Solvable potentials from below for a quadratic-plus-sextic potential in four dimensions

(a) A particle in four dimensions has H = −∇² + V with V = r⁶/4 + 9r² (ħ²/2m = 1). E₀ < E₁ < … are its levels among radial states. Bound the first levels from below, each by its own solvable potential, and enclose the spacing E₁ − E₀.
(b) As in (a), with V = r⁶ + 9r².
(c) As in (a), with V = 4r⁶ + 9r².

Bounds are rounded outwards (lower ones down, upper ones up). Percentages and bounds on E₁ − E₀ come from the rounded numbers as printed.

(a) Here ∇²ψ = ψ″ + 3ψ′/r, with weight r³.

By the min–max principle, V ≥ V₀ + C everywhere puts each level at least C above the matching level of V₀. The best V₀ can differ for each n.

Level n = 0. The harmonic potential V₀ = 2401r²/256 has levels eₙ = (49/16)(4n + 4). Since
  V − V₀ + 9/50 = r⁶/4 − 97r²/256 + 9/50 = (r² − 3/4)²(r²/4 + 13/768) + (275/768)(r² − 69/100)² ≥ 0
min–max gives E₀ ≥ 49/4 − 9/50 = 1207/100.

Level n = 1. The harmonic potential V₀ = 169r²/16 has levels eₙ = (13/4)(4n + 4). Since
  V − V₀ + 145/96 = r⁶/4 − 25r²/16 + 145/96 = (r² − 3/2)²(r²/4 + 3/8) + (3/8)(r² − 4/3)² ≥ 0
min–max gives E₁ ≥ 26 − 145/96 = 2351/96.

Level n = 2. The harmonic potential V₀ = 49r²/4 has levels eₙ = (7/2)(4n + 4). Since
  V − V₀ + 23/5 = r⁶/4 − 13r²/4 + 23/5 = (1/4)r²(r² − 2)² + (r² − 17/8)² + 27/320 ≥ 0
min–max gives E₂ ≥ 42 − 23/5 = 187/5.

Upper bounds. The eigenvalues of H on any two-dimensional subspace, its Ritz values, lie above E₀ and E₁ in turn. Take φ = e^(−5r²/3) and the orthogonal χ = (r² − 3/5)φ. Matrix elements are taken as (g, Hh) = ∫(g′h′ + Vgh). Averaging over the normalized φ², ⟨rⁿ⁺²⟩/⟨rⁿ⟩ = 3(n + 4)/20, so ⟨r²⟩ = 3/5, ⟨r⁴⟩ = 27/50, ⟨r⁶⟩ = 81/125, ⟨r⁸⟩ = 243/250 and ⟨r¹⁰⟩ = 2187/1250. Then
  (φ, Hφ) = ⟨r⁶/4 + 181r²/9⟩ = 81/500 + 181/15 = 18343/1500
  (φ, Hχ) = ⟨r⁸/4 − 3r⁶/20 + 181r⁴/9 − 281r²/15⟩ = 243/1000 − 243/2500 + 543/50 − 281/25 = −1171/5000
  (χ, Hχ) = ⟨r¹⁰/4 − 3r⁸/10 + 18181r⁶/900 − 562r⁴/15 + 481r²/25⟩ = 2187/5000 − 729/2500 + 163629/12500 − 2529/125 + 1443/125 = 113703/25000
  ‖χ‖² = ⟨r⁴ − 6r²/5 + 9/25⟩ = 27/50 − 18/25 + 9/25 = 9/50
The Ritz values solve (E − 18343/1500)(E − 37901/1500) = 1371241/4500000, so E₀ ≤ 4687/250 − √((9779/1500)² + 1371241/4500000) < 12.21 and E₁ ≤ 4687/250 + √((9779/1500)² + 1371241/4500000) < 25.30.

So 12.07 ≤ E₀ ≤ 12.21 and 24.48 ≤ E₁ ≤ 25.30, which gives 12.27 ≤ E₁ − E₀ ≤ 13.23. Numerically (not certified) the levels are 12.202, 25.257 and 39.572, so the lower bounds 12.07, 24.48 and 37.40 miss by 1.0%, 6.0% and 17% of the first spacing.

(b) Level n = 0. The harmonic potential V₀ = 169r²/16 has levels eₙ = (13/4)(4n + 4). Since
  V − V₀ + 23/30 = r⁶ − 25r²/16 + 23/30 = r²(r² − 3/4)² + (3/2)(r² − 17/24)² + 9/640 ≥ 0
min–max gives E₀ ≥ 13 − 23/30 = 367/30.

Level n = 1. The harmonic potential V₀ = 49r²/4 has levels eₙ = (7/2)(4n + 4). Since
  V − V₀ + 7/3 = r⁶ − 13r²/4 + 7/3 = r²(r² − 1)² + 2(r² − 17/16)² + 29/384 ≥ 0
min–max gives E₁ ≥ 28 − 7/3 = 77/3.

Level n = 2. The harmonic potential V₀ = 16r² has levels eₙ = 4(4n + 4). Since
  V − V₀ + 43/6 = r⁶ − 7r² + 43/6 = r²(r² − 3/2)² + 3(r² − 37/24)² + 7/192 ≥ 0
min–max gives E₂ ≥ 48 − 43/6 = 245/6.

Upper bounds. Take φ = e^(−2r²) and the orthogonal χ = (r² − 1/2)φ. Averaging over the normalized φ², ⟨rⁿ⁺²⟩/⟨rⁿ⟩ = (n + 4)/8, so ⟨r²⟩ = 1/2, ⟨r⁴⟩ = 3/8, ⟨r⁶⟩ = 3/8, ⟨r⁸⟩ = 15/32 and ⟨r¹⁰⟩ = 45/64. Then
  (φ, Hφ) = ⟨r⁶ + 25r²⟩ = 3/8 + 25/2 = 103/8
  (φ, Hχ) = ⟨r⁸ − r⁶/2 + 25r⁴ − 41r²/2⟩ = 15/32 − 3/16 + 75/8 − 41/4 = −19/32
  (χ, Hχ) = ⟨r¹⁰ − r⁸ + 101r⁶/4 − 41r⁴ + 73r²/4⟩ = 45/64 − 15/32 + 303/32 − 123/8 + 73/8 = 221/64
  ‖χ‖² = ⟨r⁴ − r² + 1/4⟩ = 3/8 − 1/2 + 1/4 = 1/8
The Ritz values solve (E − 103/8)(E − 221/8) = 361/128, so E₀ ≤ 81/4 − √((59/8)² + 361/128) = 81/4 − √14646/16 < 12.69 and E₁ ≤ 81/4 + √((59/8)² + 361/128) = 81/4 + √14646/16 < 27.82.

So 12.23 ≤ E₀ ≤ 12.69 and 25.66 ≤ E₁ ≤ 27.82, which gives 12.97 ≤ E₁ − E₀ ≤ 15.59. Numerically (not certified) the levels are 12.673, 27.635 and 45.215, so the lower bounds 12.23, 25.66 and 40.83 miss by 3.0%, 13% and 29% of the first spacing.

(c) Level n = 0. The harmonic potential V₀ = 49r²/4 has levels eₙ = (7/2)(4n + 4). Since
  V − V₀ + 7/6 = 4r⁶ − 13r²/4 + 7/6 = 4r²(r² − 1/2)² + 4(r² − 17/32)² + 29/768 ≥ 0
min–max gives E₀ ≥ 14 − 7/6 = 77/6.

Level n = 1. The harmonic potential V₀ = 16r² has levels eₙ = 4(4n + 4). Since
  V − V₀ + 29/8 = 4r⁶ − 7r² + 29/8 = 4r²(r² − 3/4)² + 6(r² − 37/48)² + 23/384 ≥ 0
min–max gives E₁ ≥ 32 − 29/8 = 227/8.

Level n = 2. The harmonic potential V₀ = 25r² has levels eₙ = 5(4n + 4). Since
  V − V₀ + 25/2 = 4r⁶ − 16r² + 25/2 = 4r²(r² − 1)² + 8(r² − 5/4)² ≥ 0
min–max gives E₂ ≥ 60 − 25/2 = 95/2.

Upper bounds. Take φ = e^(−5r²/2) and the orthogonal χ = (r² − 2/5)φ. Averaging over the normalized φ², ⟨rⁿ⁺²⟩/⟨rⁿ⟩ = (n + 4)/10, so ⟨r²⟩ = 2/5, ⟨r⁴⟩ = 6/25, ⟨r⁶⟩ = 24/125, ⟨r⁸⟩ = 24/125 and ⟨r¹⁰⟩ = 144/625. Then
  (φ, Hφ) = ⟨4r⁶ + 34r²⟩ = 96/125 + 68/5 = 1796/125
  (φ, Hχ) = ⟨4r⁸ − 8r⁶/5 + 34r⁴ − 118r²/5⟩ = 96/125 − 192/625 + 204/25 − 236/25 = −512/625
  (χ, Hχ) = ⟨4r¹⁰ − 16r⁸/5 + 866r⁶/25 − 236r⁴/5 + 436r²/25⟩ = 576/625 − 384/625 + 20784/3125 − 1416/125 + 872/125 = 8144/3125
  ‖χ‖² = ⟨r⁴ − 4r²/5 + 4/25⟩ = 6/25 − 8/25 + 4/25 = 2/25
The Ritz values solve (E − 1796/125)(E − 4072/125) = 131072/15625, so E₀ ≤ 2934/125 − √((1138/125)² + 131072/15625) < 14.0 and E₁ ≤ 2934/125 + √((1138/125)² + 131072/15625) < 33.1.

So 12.8 ≤ E₀ ≤ 14.0 and 28.3 ≤ E₁ ≤ 33.1, which gives 14.3 ≤ E₁ − E₀ ≤ 20.3. Numerically (not certified) the levels are 13.87, 32.58 and 55.68, so the lower bounds 12.8, 28.3 and 47.5 miss by 5.7%, 23% and 44% of the first spacing.